Counting the levels of a cored Dehnen halo

In the continuum in three dimensions, H = −½∇² + V(r) (ħ = 1, unit mass), with V(r) = −0.5(1 + 2r)/(1 + r)². For E = −0.006, −0.01 and −0.02, limit the number N(ℓ) of levels below E with angular momentum ℓ, and the total Σ(2ℓ + 1)N(ℓ).

Limits and their constants are rounded outwards to the digits shown (lower ones down, upper ones up), before being turned into whole counts. The tables' limits and the percentages come from the printed numbers.

In t = ln r, N(ℓ) counts the levels of −d²/dt² − q below −λ², where λ = ℓ + ½ and q = r²(E − V)/0.5. At E = −0.006, q = −0.004r²(−247 − 494r + 3r²)/(1 + r)², which peaks at r ≈ 83 and vanishes at 165. As q ≤ 80.39 ≤ 9.5², only ℓ ≤ 8 can count (Hardy). Each nodal interval needs its own share of ∫q₊^p dt, where q₊ = max(q, 0) (Bargmann for p = 1, otherwise Glaser–Martin–Grosse–Thirring):
∫q₊ dt ≈ 152.31, times 1/2, gives N ≤ 76.16/λ
∫q₊² dt ≈ 8356.2, times 3/16, gives N ≤ 1567/λ³
∫q₊⁴ dt ≈ 3.7312×10⁷, times 945/8192, gives N ≤ 4305000/λ⁷
∫√q₊ dt ≈ 25.112, times 2/π, gives N ≤ 15.99, as V is monotonic (Calogero–Cohn)
Solvable wells in t, with y ∝ r^b, give both limits. Morse's c + A(2y − y²) has ⌈(√A − √(λ² − c))/|b| − ½⌉ levels. A negative count means none. Interval arithmetic proves:
(a) Aimed at ℓ = 0, y = r/83 allows q ≥ −3.69 + 84(2y − y²), so N ≥ ⌈8.665 − √(λ² + 3.69)⌉.
(b) Aimed at ℓ = 0, y = r/83 allows q ≤ 82(2y − y²), so N ≤ ⌈8.556 − λ⌉.
The table has the three integral limits that depend on λ, which are to be rounded down, and the lettered ones, which are to be rounded up. Then come the range that all the limits prove, Calogero and Cohn's included, and the true N from a validated node count.
ℓ | p=1 | p=2 | p=4 | (a) | (b) | proved | N
0 | 152.4 | 12600 | 552000000 | 6.68 | 8.06 | 7–9 | 8
1 | 50.8 | 465 | 252000 | 6.22 | 7.06 | 7–8 | 7
2 | 30.5 | 101 | 7060 | 5.51 | 6.06 | 6–7 | 6
3 | 21.8 | 36.6 | 670 | 4.67 | 5.06 | 5–6 | 5
4 | 16.93 | 17.2 | 116 | 3.77 | 4.06 | 4–5 | 4
5 | 13.9 | 9.42 | 28.3 | 2.83 | 3.06 | 3–4 | 3
6 | 11.8 | 5.71 | 8.79 | 1.88 | 2.06 | 2–3 | 2
7 | 10.2 | 3.72 | 3.23 | 0.92 | 1.06 | 1–2 | 1
8 | 8.96 | 2.56 | 1.35 | −0.05 | 0.06 | 0–1 | 0
The total, 204, is bracketed by 7 + 21 + 30 + 35 + 36 + 33 + 26 + 15 = 203 and 9 + 24 + 35 + 42 + 45 + 44 + 39 + 30 + 17 = 285. For ℓ ≤ 8, Bargmann alone allows 1315, and all the integrals 601. Numerically, as λ rises from ½, N drops at λ ≈ 0.82, 2.10, 3.23, 4.31, 5.37, 6.41, 7.43 and 8.46. These have Σλ ≈ 38.13 and Σλ³ ≈ 1557, which are 50% and 99% of their Lieb–Thirring limits, 76.16 and 1567.

At E = −0.01, q = −0.02r²(−49 − 98r + r²)/(1 + r)², which peaks at r ≈ 50 and vanishes at 98.5. As q ≤ 47.08 ≤ 7.5², only ℓ ≤ 6 can count. The integrals are about 87.167, 2817.9, 4330200 and 18.650, so N ≤ 43.59/λ, 528.4/λ³, 499600/λ⁷ and 11.88.
(a) Aimed at ℓ = 0, y = r/50 allows q ≥ −3 + 50(2y − y²), so N ≥ ⌈6.571 − √(λ² + 3)⌉.
(b) Aimed at ℓ = 0, y = r/50 allows q ≤ 48(2y − y²), so N ≤ ⌈6.429 − λ⌉.
ℓ | p=1 | p=2 | p=4 | (a) | (b) | proved | N
0 | 87.2 | 4230 | 64000000 | 4.76 | 5.93 | 5–6 | 6
1 | 29.1 | 157 | 29300 | 4.27 | 4.93 | 5 | 5
2 | 17.5 | 33.9 | 819 | 3.52 | 3.93 | 4 | 4
3 | 12.5 | 12.4 | 77.7 | 2.66 | 2.93 | 3 | 3
4 | 9.69 | 5.80 | 13.4 | 1.74 | 1.93 | 2 | 2
5 | 7.93 | 3.18 | 3.29 | 0.80 | 0.93 | 1 | 1
6 | 6.71 | 1.93 | 1.02 | −0.16 | −0.07 | 0 | 0
The total, 91, is bracketed by 5 + 15 + 20 + 21 + 18 + 11 = 90 and 6 + 15 + 20 + 21 + 18 + 11 = 91.

At E = −0.02, q = −0.04r²(−24 − 48r + r²)/(1 + r)², which peaks at r ≈ 25 and vanishes at 48.5. As q ≤ 22.16 ≤ 5.5², only ℓ ≤ 4 can count. The integrals are about 39.229, 601.58, 205750 and 12.151, so N ≤ 19.62/λ, 112.8/λ³, 23740/λ⁷ and 7.74.
(a) Aimed at ℓ = 3, y = r/25 allows q ≥ −3 + 25(2y − y²), so N ≥ ⌈4.500 − √(λ² + 3)⌉.
(b) Aimed at ℓ = 0, y = (r/25)^(5/4) allows q ≥ −0.12 + 22(2y − y²), so N ≥ ⌈3.252 − 4√(λ² + 0.12)/5⌉.
(c) Aimed at ℓ = 0, y = r/25 allows q ≤ 23(2y − y²), so N ≤ ⌈4.296 − λ⌉.
ℓ | p=1 | p=2 | p=4 | (a) | (b) | (c) | proved | N
0 | 39.3 | 903 | 3040000 | 2.69 | 2.76 | 3.80 | 3–4 | 4
1 | 13.1 | 33.5 | 1390 | 2.20 | 2.02 | 2.80 | 3 | 3
2 | 7.85 | 7.22 | 38.9 | 1.45 | 1.23 | 1.80 | 2 | 2
3 | 5.61 | 2.64 | 3.69 | 0.59 | 0.43 | 0.80 | 1 | 1
4 | 4.36 | 1.24 | 0.64 | −0.33 | −0.36 | −0.20 | 0 | 0
The total, 30, is bracketed by 3 + 9 + 10 + 7 = 29 and 4 + 9 + 10 + 7 = 30.